Glauber dynamics of the Ising ferromagnet on the square lattice

Every site of the square lattice (each site has 4 neighbours) has a spin + or −. A configuration's weight has a factor 3/2 per bond with equal spins. At rate 1 each site is redrawn given the rest. Bound the generator's least nonzero decay rate Δ, for all large periodic systems whose sides are multiples of 6 cells.

All bounds and ranges are rounded outwards (lower limits down, upper ones up). The percentage width comes from the printed bounds.

Dobrushin's bound. A one-site difference between two coupled copies heals at rate 1. It spreads to a neighbour no faster than its influence, the total variation by which it changes that neighbour's law. So Δ ≥ 1 − Σ influence. Throughout, outside neighbours are treated as independent, even if shared or adjacent, which only adds cases. A site's law, as one neighbour (the partner) changes, with one row for each value of its odds:
other neighbours | odds +:− without the partner | P(+) if the partner is +, − | influence
+++ | 27:8 | 81/97, 9/13 | 180/1261
++− | 3:2 | 9/13, 1/2 | 5/26
+−− | 2:3 | 1/2, 4/13 | 5/26
−−− | 8:27 | 4/13, 16/97 | 180/1261
Here 1 − (4·5/26) gives Δ ≥ 3/13.

Pairs. Minus the generator is a sum H of projectors hₓ = 1 − (conditional average over site x), which commute unless adjacent, so H² ≥ H + Σ{h,h′} over bonds. Also {h,h′} ≥ −c(h + h′), with c the two sites' maximal correlation given the rest. The largest distinct values:
their odds without each other | joint weights | c²
3:2, 3:2 | [[9,4], [4,4]] | 20²/(13·8·13·8) = 25/676
So the largest c equals the largest influence, and this gains nothing on Dobrushin.

Clusters. A semidefinite program shares the products in H² among the bonds and the connected sets of k sites, so that each set's Σb{h,h′} + Σah is ≥ 0 for every boundary. Then Δ ≥ 1 − Σa, summed over the sets that contain a site.
k | shapes | boundary cases | Δ ≥ (each a constant) | Δ ≥ (each a depends on the neighbours) | unknowns in the latter | seconds
2 | 1 | 10 | 0.230 | 0.257 | 8 | 0.02
3 | 1 | 40 | 0.230 | 0.269 | 27 | 0.07
4 | 3 | 149 | 0.248 | 0.274 | 61 | 1
5 | 4 | 663 | 0.257 | 0.277 | 153 | 40
Without the positive products of non-neighbours, k = 5 gives 0.273.

Upper bound. Δ ≤ ⟨H²⟩/⟨H⟩ for any test function. Take Σεₓuₓ, with u = 1, −1 on +, − and ε of one sign. With dₓ = hₓuₓ, the ratio is 1 + 2Σ_bonds Re(ε*ε′)⟨dd′⟩/Σ_sites |ε|²⟨d²⟩. Each average lies between its extremes over all boundary conditions of a surrounding patch:
patch | ⟨d²⟩ | ⟨dd′⟩ | Δ ≤
8 sites (0.01 s) | 0.79 to 0.87 | −0.159 to −0.133 | 0.389
10 sites (0.01 s) | 0.807 to 0.858 | −0.156 to −0.137 | 0.362
14 sites (0.02 s) | 0.824 to 0.853 | −0.153 to −0.143 | 0.330
20 sites (0.3 s) | 0.836 to 0.848 | −0.152 to −0.146 | 0.312
Per cell, the last is 1 + (−4·0.146)/(0.848). So 0.277 ≤ Δ ≤ 0.312, a width of 11% of the upper bound.